Conditions for an energy difference from 2-RDM bounds: 6 electrons in 6 orbitals of 1,2,4,5-tetrazine with its C4–H8 bond stretched to 1.20 Å

1,2,4,5-tetrazine (C₂H₂N₄, SMILES c1nncnn1, with its heavy atoms numbered from the left), with its C4–H8 bond stretched from 1.08 to 1.20 Å. Bond lengths in Å: N2–N3, N5–N6 1.30; N3–C4, C4–N5, C1–N6 1.32. We keep 6 electrons in 6 delocalized RHF/6-31G orbitals, named by their main parts, and freeze the other 36. Filled in the mean field: 1 = σ(C4–H8), 2 = π(N2–N3–C4) + π(C4–N5–N6), 3 = π(N2–N3–C4) − π(C4–N5–N6). Empty: 4 = π*(C1–N6–N5) − π*(N3–C4–N5), 5 = π*(C1–N6–N5) + π*(N3–C4–N5), 6 = σ*(C4–H8).

H = Σ h_pq E_pq + ½ Σ (pq|rs)(E_pq E_rs − δ_qr E_ps), where E_pq = a_p†a_q + b_p†b_q, and a and b annihilate up and down electrons. Our bounds are for this finite model, defined by these rounded integrals, with h_pq = h_qp, (pq|rs) = (qp|rs) = (rs|pq) and all others zero. Repulsion integrals under 12 were replaced by their mean field. All energies are in millihartree.
h11 = −2533, h22 = −2269, h33 = −1900, h44 = −1629, h55 = −1718, h66 = −1749, h12 = −17, h16 = −242, h24 = −156, h25 = 96, h34 = 94, h35 = 84, h45 = 255
(11|11) = 665, (11|22) = 352, (11|33) = 226, (11|44) = 277, (11|55) = 332, (11|66) = 622, (22|22) = 406, (22|33) = 327, (22|44) = 329, (22|55) = 388, (22|66) = 341, (33|33) = 362, (33|44) = 328, (33|55) = 346, (33|66) = 223, (44|44) = 375, (44|55) = 342, (44|66) = 270, (55|55) = 470, (55|66) = 322, (66|66) = 634
(12|12) = 17, (14|14) = 13, (15|15) = 18, (16|16) = 160, (23|23) = 86, (24|24) = 57, (25|25) = 74, (34|34) = 65, (35|35) = 66, (45|45) = 89, (56|56) = 12
(11|12) = 17, (11|16) = 24, (11|24) = 76, (11|25) = −68, (11|34) = −26, (11|35) = −23, (11|45) = −97, (22|16) = 74, (22|24) = 24, (22|34) = −37, (22|35) = −33, (22|45) = −61, (33|16) = 35, (33|24) = −28, (33|25) = 32, (33|45) = 17, (44|16) = 56, (44|24) = −13, (44|25) = −18, (44|35) = 31, (55|16) = 72, (55|23) = −77, (55|24) = 36, (55|25) = 29, (55|34) = 27, (55|35) = −51, (66|12) = 17, (66|16) = −13, (66|24) = 71, (66|25) = −63, (66|34) = −24, (66|35) = −22, (66|45) = −91
(12|14) = 14, (12|15) = −15, (12|56) = −13, (14|15) = −14, (15|26) = −12, (15|56) = 12, (16|24) = 26, (16|25) = −27, (16|45) = −32, (23|24) = −32, (23|25) = −29, (23|34) = −50, (23|35) = 39, (23|45) = −38, (24|25) = −27, (24|35) = −28, (24|45) = −28, (25|35) = −38, (25|45) = 27, (34|35) = 13, (34|45) = 59, (35|45) = 22

Let Δ be the energy of the lowest doublet with 5 electrons less that of the lowest singlet with 6, which is an ionization energy within these orbitals. The difference of two lower bounds only estimates Δ. A rigorous window takes each lower bound against the other state's upper bound, so its width is the sum of the two gaps. Which conditions narrow it? The variational 2-RDM (two-electron reduced density matrix) lower bound, or bootstrap, is a semidefinite program. Its unknowns are the one- and two-body moments (expectation values), and it minimizes ⟨H⟩ under conditions that the true state meets. The moments that it finds, the minimizer, need not be those of any state. They can be taken real, and averaged over spin rotations. For an open shell, averaging over rotations makes the program smaller but the bound weaker. We start with the sum rules ⟨N⟩ = 6, ⟨E_pq N⟩ = 6⟨E_pq⟩ and ⟨S²⟩ = 0 for the singlet, or ⟨N⟩ = 5, ⟨E_pq N⟩ = 5⟨E_pq⟩ and ⟨S²⟩ = ¾ for the doublet, and with ⟨O†O⟩ ≥ 0 for every O that removes two electrons (the P condition), adds two (Q) or moves one (G). At each step we try further conditions, going on to larger ones, up to a limit, if none gains much. We shortlist them by their results, and from that list keep for both states the cheapest that narrows the window at least half as much as the best. Where a cost differs between the states we give the larger.

For orbital 1, say, α1 = a1†a1, β1 = b1†b1, α1′ = 1 − α1, n1 = E11, m1 = 2 − n1, q1 = n1 − 1, S1 is its spin, and z1, s1 and d1 project on zero, single and double occupation. Numbers are computed in floating point unless they are called proved. Proved bounds are rounded outwards. Unproved energies and gains can be off by 1 in their last digit, as we round them so that they add up. Working uses the printed numbers, an expectation value given without working uses the unrounded moments, and a 0 may be a small number rounded.

The upper bounds come from trial states. Their main configurations are given as the number of electrons in each orbital, with their weights rounded down.
With 6 electrons, the lowest singlet eigenvector is at −8603.211, with 222000 95.9%, 022002 1.0%, 220200 0.53%, 202020 0.45%, 211110 0.41%, 211020 0.37%.
With 5 electrons, the lowest doublet eigenvector is at −8089.537, with 221000 94.2%, 211100 1.5%, 021002 0.93%, 211010 0.90%, 201020 0.51%, 201200 0.39%.
They put Δ at 513.674.

Step 1. P, Q and G leave gaps of 5.225 and 7.111. So the difference of the two lower bounds has an error of −1.886, and the window on Δ has width 12.336.

We look at the singlet. We show a few of the moments, rounded, in units of 10⁻⁵. We mostly pick ones that differ a lot from the trial state's, or that a test below depends on.
moment | meaning | trial state | minimizer
z1 | σ(C4–H8) empty | 1089 | 1319
m1m3 | holes in σ(C4–H8) times holes in orbital 3 | 72 | 1904
m1n5 | holes in σ(C4–H8) times electrons in orbital 5 | 254 | 2172
m3n6 | holes in orbital 3 times electrons in σ*(C4–H8) | 71 | 1777
S1·S3 | spin correlation of σ(C4–H8) and orbital 3 | −1 | −131
E51E62 | electrons from σ(C4–H8) to orbital 5 and from orbital 2 to σ*(C4–H8) | 1711 | 8386
E52E53 | electrons from orbital 2 to orbital 5 and from orbital 3 to orbital 5 | 8643 | 10184
Against the trial state, the minimizer changes the terms of H that move no electrons by +6.71. Among the others, it saves most on moving two electrons from σ(C4–H8) and orbital 2 to orbital 5 and σ*(C4–H8) (−2.23), then two electrons from orbitals 2 and 3 to orbital 5 (−1.17), then two electrons from orbitals 2 and 3 to orbitals 4 and 5 (−1.15).
With K = n4 + n5 + n6 electrons excited, ⟨K(K − 1)⟩/⟨K⟩ would be 1 for double excitations alone. It is 1.04 in the trial state and 2.09 in the minimizer, whose excitations come in larger bunches.

To find the numbered tests, we scan thousands of simple inequalities at the minimizer, and pick a few that it breaks, favouring short ones with a large estimated gain. For contrast, we sometimes add one that it meets.

(1) The spin of σ(C4–H8) can't pair fully with orbital 3 and σ*(C4–H8) at once. They have spin j ≤ 1, and its product with a spin ½ is at least −(j + 1)/2. So S1·(S3 + S6) ≥ −s1.
⟨s1 + S1·S3 + S1·S6⟩ = 81 + (−131) + (−70) = −120, which is impossible. The trial state gives 104.

(2) Let T = S1 + S2 + S6, the spin of σ(C4–H8), orbital 2 and σ*(C4–H8), and X = s2 − s1 − s6. If just 2 is singly occupied, X = 1 and a spin is left over, so T² ≥ ¾. Otherwise X ≤ 0. So T² ≥ ¾X.
⟨T² − ¾X⟩ = ⟨(3/2) s1 + (3/2) s6 + 2 S1·S2 + 2 S1·S6 + 2 S2·S6⟩ = (3/2)(81) + (3/2)(154) + 2(−16) + 2(−70) + 2(−7) = 166.5, so it holds. The trial state gives 314.

We look at the doublet. The unit is now 10⁻⁴.
moment | meaning | trial state | minimizer
q3 | excess electrons in orbital 3 | 35 | 167
z1 | σ(C4–H8) empty | 103 | 142
q3n5 | excess electrons in orbital 3 times electrons in orbital 5 | −23 | −85
S1·S3 | spin correlation of σ(C4–H8) and orbital 3 | 1 | 54
E51E62 | electrons from σ(C4–H8) to orbital 5 and from orbital 2 to σ*(C4–H8) | 144 | 690
Against the trial state, the minimizer changes the terms of H that move no electrons by +8.18. Among the others, it saves most on moving two electrons from σ(C4–H8) and orbital 2 to orbital 5 and σ*(C4–H8) (−2.45), then two electrons from orbitals 2 and 3 to orbitals 4 and 5 (−1.82), then two electrons from σ(C4–H8) and orbital 2 to orbital 4 and σ*(C4–H8) (−1.45).

(3) X = α3 + β3 + α5 − 1 takes integer values, so X(X − 1) ≥ 0.
⟨½X(X − 1)⟩ = ⟨1 − α3 − β3 − α5 + α3β3 + α3α5 + β3α5⟩ = 10000 − 5083 − 5083 − 158 + 172 + 38 + 78 = −36, which is impossible. The trial state gives 11.2.

(4) The spin of orbital 3 can couple to σ(C4–H8) only while that holds one electron, and S1·S3 is −¾ in a singlet and ¼ in a triplet. So S1·S3 ≤ ¼ s1.
⟨¼ s1 − S1·S3⟩ = ¼(34) − 54 = −45.5, which is impossible. The trial state gives 9.3.

Erdahl's T1 condition is ⟨O†O + OO†⟩ ≥ 0 for any sum O of products of three annihilators. The three-body terms cancel. T2 is like T1, but for products of a creator followed by two annihilators. T2′ extends T2 by letting each of its two squares add its own single annihilators, on any of the same orbitals, to O. Braces limit O to some orbitals. Three sets in braces give the orbitals for each of O's three factors. Doublet or quartet limits O to that spin. We can ask that a few orbitals have a positive reduced density matrix, with only the electron numbers and spins that the other orbitals can complete. Its higher moments are new unknowns, shared with any other condition on those orbitals.
A condition's cost is its number of Lagrange multipliers: one for an equation or inequality, and r(r + 1)/2 for each spin block with r rows, which makes 2034 for P, Q and G. Its gain is the rise in the bound when we add it and solve again.
To search for good orbitals for a type of condition, we estimate the gains of many choices for one state, solve with up to three of the most promising, and list the best for that state. Other candidates may just take the orbitals of a numbered test. In all we solve with 26 conditions, and list 13.
condition | cost | singlet's gain | doublet's gain | error | width
density matrix of {3,5} | 15 | 0.000 | 0.128 | −1.758 | 12.208
density matrix of {1,3} | 15 | 0.029 | 0.087 | −1.828 | 12.220
T2 on {1,3} | 39 | 0.029 | 0.077 | −1.838 | 12.230
T2 on {4,5}†{3}{4,5} | 46 | 0.193 | 0.200 | −1.879 | 11.943
doublet T2 on {1,6}†{3}{1,3,6} | 55 | 0.009 | 0.296 | −1.599 | 12.031
(1) for every choice of orbitals | 60 | 0.089 | 0.000 | −1.975 | 12.247
T1 on {3}{2,5}{2,3,4,5} | 61 | 0.363 | 0.798 | −1.451 | 11.175
T2 on {2,4,5}†{1,6}{1,6} | 84 | 1.025 | 0.218 | −2.693 | 11.093
density matrix of {1,3,6} | 105 | 0.205 | 0.325 | −1.766 | 11.806
T1 on {2,3,4,5} | 220 | 2.107 | 2.144 | −1.849 | 8.085
quartet T2 on {2,4,5}†{1,3,4,5}{2,3,4,5} | 465 | 1.388 | 1.524 | −1.750 | 9.424
doublet T2 on {1,2,6}†{3}{1,2,3,4,5,6} | 561 | 0.311 | 0.571 | −1.626 | 11.454
T2′ on {2,3,4} | 606 | 0.616 | 0.929 | −1.573 | 10.791
We keep T1 on {2,3,4,5}, and the gaps become 3.118 and 4.967.

Step 2. The doublet has the larger gap.
moment | meaning | trial state | minimizer
z1 | σ(C4–H8) empty | 103 | 133
m2n5 | holes in orbital 2 times electrons in orbital 5 | 411 | 511
S1·S3 | spin correlation of σ(C4–H8) and orbital 3 | 1 | 44
S3·S6 | spin correlation of orbital 3 and σ*(C4–H8) | −1 | 45
E51E62 | electrons from σ(C4–H8) to orbital 5 and from orbital 2 to σ*(C4–H8) | 144 | 735

The negative eigenvalues of the whole T1 matrix, over spin orbitals, add up to −729 in those units, with most weight on products of the orbitals 136 (18%), 126 (11%), 156 (8%) and 125 (8%). Those of T2 add up to −4429, led by 2†23 (5%), 1†16 (4%), 4†16 (4%) and 6†16 (4%).

(5) X = α3 + α4 + α5 − α2′ takes integer values, so X(X − 1) ≥ 0.
⟨½X(X − 1)⟩ = ⟨α2′ − α2′α3 − α2′α4 − α2′α5 + α3α4 + α3α5 + α4α5⟩ = 311 − 215 − 117 − 123 + 45 + 61 + 8 = −30, which is impossible. The trial state gives 4.2.

(6) W = S1·S6 − S1·S3 vanishes unless σ(C4–H8) has an unpaired electron. If only orbital 6 has one too, W ≥ −¾, and if only 3 has, W ≥ −¼. If both have, W is 0 in the quartet and ±½√3 in the doublets. So, rounding down, W ≥ −⅞ s1.
⟨⅞ s1 + S1·S6 − S1·S3⟩ = ⅞(30) + (−22) − 44 ≈ −40, which is impossible. The trial state gives 9.2. Mixing in 40/49.2 ≈ 81% of the trial state would repair it, so alone it can close at most that much of the gap.

We solve with 21 conditions, and list 10.
condition | cost | singlet's gain | doublet's gain | error | width
(6) alone | 1 | 0.000 | 0.041 | −1.808 | 8.044
(5) alone | 1 | 0.000 | 0.956 | −0.893 | 7.129
density matrix of {2,3,4} | 105 | 0.040 | 0.926 | −0.963 | 7.119
T2 on {2,3,4,5}†{1,6}{1,6} | 146 | 0.908 | 1.018 | −1.739 | 6.159
quartet T1 | 210 | 0.017 | 0.036 | −1.830 | 8.032
T2 on {2,3,4} | 423 | 0.000 | 0.559 | −1.290 | 7.526
T2 on {1,2,5}†{1,6}{1,3,5} | 681 | 1.194 | 0.694 | −2.349 | 6.197
density matrix of {2,3,4,5} | 860 | 0.527 | 2.442 | +0.066 | 5.116
T1 on {1,2,4,5,6} | 875 | 2.047 | 1.369 | −2.527 | 4.669
T2′ on {1,4,5,6}†{1,6}{1,2,5} | 1695 | 1.919 | 1.570 | −2.198 | 4.596
We keep T2 on {2,3,4,5}†{1,6}{1,6}, and the gaps become 2.210 and 3.949.

Step 3. The doublet has the larger gap.
moment | meaning | trial state | minimizer
z1 | σ(C4–H8) empty | 103 | 140
m1m2 | holes in σ(C4–H8) times holes in orbital 2 | 34 | 186
m1n5 | holes in σ(C4–H8) times electrons in orbital 5 | 27 | 199
S3·S6 | spin correlation of orbital 3 and σ*(C4–H8) | −1 | 27
E51E62 | electrons from σ(C4–H8) to orbital 5 and from orbital 2 to σ*(C4–H8) | 144 | 650

(7) This tests the spins and occupations of σ(C4–H8), orbital 3 and σ*(C4–H8) with the T2′ operators u = b6†b3a6, v = b1†a1b3 and w = α1′a3, writing (u,v) for ⟨u†v + vu†⟩.
(u,u) = ⟨β3α6β6′ + β3′α6′β6⟩ = ⟨β6 + β3α6 − β3β6 − α6β6⟩ = 128 + 35 − 53 − 105 = 5
(v,v) = ⟨α1β1′β3 + α1′β1β3′⟩ = ⟨α1′ − α1′β1′ − α1′β3 + β1′β3⟩ = 168 − 140 − 87 + 72 = 13
(w,w) = ⟨α1′α3 + α1′α3′⟩ = ⟨α1′⟩ = 168
(u,v) = ⟨a1†b6†b1a6⟩ = 15
(u,w) = 0
(v,w) = ⟨−a1†b3†b1a3⟩ = 15
For O = 12u − 10v + w, (O,O) = 144(5) + 100(13) + 168 − 240(15) + 24(0) − 20(15) = −1712, which is impossible. The trial state gives 1078.

(8) The spin of orbital 3 can couple to σ*(C4–H8) only while that holds one electron. So S3·S6 ≤ ¼ s6.
⟨¼ s6 − S3·S6⟩ = ¼(46) − 27 = −15.5, which is impossible. The trial state gives 11.3.

We solve with 15 conditions, and list 7.
condition | cost | singlet's gain | doublet's gain | error | width
(8) for every choice of orbitals | 30 | 0.028 | 0.144 | −1.623 | 5.987
doublet T2 on {1,6}†{1,6}{2,4,5} | 300 | 0.430 | 0.516 | −1.653 | 5.213
T2 on {2,3,4} | 423 | 0.026 | 0.337 | −1.428 | 5.796
T2′ on {1,3,6} | 606 | 0.000 | 0.264 | −1.475 | 5.895
T1 on {1,4,5}{1,4,5}{2,3,4,5,6} | 685 | 1.014 | 0.527 | −2.226 | 4.618
density matrix of {2,3,4,5} | 860 | 0.699 | 2.010 | −0.428 | 3.450
T1 on {1,5}{4,5,6}{1,2,3,4,6} | 925 | 0.597 | 1.132 | −1.204 | 4.430
We keep T1 on {1,4,5}{1,4,5}{2,3,4,5,6}, and the gaps become 1.196 and 3.422. The window is narrower, but the two errors cancel less well than before.

Step 4. The doublet has the larger gap.
moment | meaning | trial state | minimizer
m1m2 | holes in σ(C4–H8) times holes in orbital 2 | 34 | 262
m1q3 | holes in σ(C4–H8) times excess electrons in orbital 3 | 1 | 135
m2n6 | holes in orbital 2 times electrons in σ*(C4–H8) | 34 | 225
S3·S6 | spin correlation of orbital 3 and σ*(C4–H8) | −1 | 29
E51E62 | electrons from σ(C4–H8) to orbital 5 and from orbital 2 to σ*(C4–H8) | 144 | 522

(9) This tests the spins and occupations of σ(C4–H8), orbital 3 and σ*(C4–H8) with the T2 operators u = b6†b3a6, v = b1†a1b3 and w = α6a3.
(u,u) = ⟨β3α6β6′ + β3′α6′β6⟩ = ⟨β6 + β3α6 − β3β6 − α6β6⟩ = 127 + 71 − 90 − 103 = 5
(v,v) = ⟨α1β1′β3 + α1′β1β3′⟩ = ⟨α1′ − α1′β1′ − α1′β3 + β1′β3⟩ = 163 − 136 − 121 + 109 = 15
(w,w) = ⟨α3α6 + α3′α6⟩ = ⟨α6⟩ = 127
(u,v) = ⟨a1†b6†b1a6⟩ = 17
(u,w) = ⟨−a3†b6†b3a6⟩ = 19
(v,w) = 0
For O = 9u − 7v − w, (O,O) = 81(5) + 49(15) + 127 − 126(17) − 18(19) + 14(0) = −1217, which is impossible. The trial state gives 684. So alone it can close at most 1217/1901 ≈ 64% of the gap.

(10) X = β3 + α6 − α1′ takes integer values, so X(X − 1) ≥ 0.
⟨½X(X − 1)⟩ = ⟨α1′ − α1′β3 − α1′α6 + β3α6⟩ = 163 − 121 − 126 + 71 = −13, which is impossible. The trial state gives 4.3. So alone it can close at most 13/17.3 ≈ 75% of the gap.

We solve with 18 conditions, and list 10. From a long list like this one we also drop some at random, but never the best of all for that state.
condition | cost | singlet's gain | doublet's gain | error | width
(10) alone | 1 | 0.000 | 0.136 | −2.090 | 4.482
(9) alone | 1 | 0.000 | 0.072 | −2.154 | 4.546
T2 on {1,6}†{3}{1,6} | 46 | 0.000 | 0.218 | −2.008 | 4.400
(10) for every choice of orbitals | 60 | 0.000 | 0.137 | −2.089 | 4.481
quartet T1 | 210 | 0.004 | 0.021 | −2.209 | 4.593
T2 on {1,6}†{1,6}{2,3,5} | 378 | 0.171 | 0.616 | −1.781 | 3.831
doublet T2 on {1,6}†{1,6}{2,3,4,5} | 528 | 0.228 | 0.768 | −1.686 | 3.622
all of T1 | 2695 | 0.719 | 1.650 | −1.295 | 2.249
T2 on {1,4,5,6}†{1,5,6}{1,2,3,6} | 3906 | 0.258 | 1.046 | −1.438 | 3.314
doublet T2 on {1,4,5,6}†{1,2,4,6}{1,2,5,6} | 4278 | 0.297 | 0.903 | −1.620 | 3.418
We keep all of T1, and the gaps become 0.477 and 1.772.

Step 5. The doublet has the larger gap. The unit is now 10⁻⁵.
moment | meaning | trial state | minimizer
d6 | σ*(C4–H8) doubly occupied | 978 | 995
m1m2 | holes in σ(C4–H8) times holes in orbital 2 | 339 | 1604
m2n6 | holes in orbital 2 times electrons in σ*(C4–H8) | 336 | 1192
E21E65 | electrons from σ(C4–H8) to orbital 2 and from orbital 5 to σ*(C4–H8) | 1047 | 1473
E51E62 | electrons from σ(C4–H8) to orbital 5 and from orbital 2 to σ*(C4–H8) | 1437 | 3839

(11) This tests the amplitude for moving two electrons from σ(C4–H8) and orbital 5 to orbital 2 and σ*(C4–H8) with the T2 operators u = b6†a1a6, v = b5†a2a6 and w = b2†a2a6.
(u,u) = ⟨α1α6β6′ + α1′α6′β6⟩ = ⟨α6 − α1′α6 + α1′β6 − α6β6⟩ = 1207 − 1205 + 1040 − 995 = 47
(v,v) = ⟨α2β5′α6 + α2′β5α6′⟩ = ⟨α6 + α2′β5 − α2′α6 − β5α6⟩ = 1207 + 1138 − 275 − 149 = 1921
(w,w) = ⟨α2β2′α6 + α2′β2α6′⟩ = ⟨α2′ − α2′β2′ − α2′α6 + β2′α6⟩ = 3011 − 1663 − 275 + 321 = 1394
(u,v) = ⟨−a2†b6†b5a1⟩ = −342
(u,w) = ⟨−a2†b6†b2a1⟩ = −2
(v,w) = ⟨b5†b2α2′ − b5†b2α6⟩ = −242 − 107 = −349
For O = 17u + 3v + w, (O,O) = 289(47) + 9(1921) + 1394 + 102(−342) + 34(−2) + 6(−349) = −4780, which is impossible. The trial state gives 6252.

We solve with 11 conditions, and list 7.
condition | cost | singlet's gain | doublet's gain | error | width
(11) with any coefficients | 6 | 0.001 | 0.013 | −1.283 | 2.235
quartet T1 | 210 | 0.000 | 0.000 | −1.295 | 2.249
T2 on {2,3,4} | 423 | 0.000 | 0.039 | −1.256 | 2.210
density matrix of {2,3,4,5} | 860 | 0.133 | 0.857 | −0.571 | 1.259
T2 on {2,4,5,6}†{2,5,6}{1,2,3,5,6} | 4236 | 0.037 | 0.093 | −1.239 | 2.119
doublet T2 on {2,4,5,6}†{2,4,5,6}{3,4,5,6} | 4278 | 0.000 | 0.039 | −1.256 | 2.210
T2 on {2,4,5,6}†{2,4,5,6}{1,3,4,5,6} | 9346 | 0.059 | 0.381 | −0.973 | 1.809
We keep the density matrix of {2,3,4,5}, and the gaps become 0.344 and 0.915.

For comparison, P, Q and G would leave 0.486 and 2.046 with all of T1 at a cost of 2695, or 0.049 and 0.194 with all of T2′ at a cost of 30201.

For the member of the multiplet with Sz = S, which S₊ annihilates, instead of the average over rotations, P, Q and G alone would cost 5772 and leave an energy gap of 3.384 for the doublet.

For the conditions that we kept, the Lagrange multipliers write H as a constant plus terms with nonnegative expectation values (a sum-of-squares certificate, too long to print). Rounding them and the trial states, checking in exact arithmetic and rounding the result outwards proves −8603.556 ≤ E(singlet) ≤ −8603.211 and −8090.453 ≤ E(doublet) ≤ −8089.537.
So 512.758 ≤ Δ ≤ 514.019.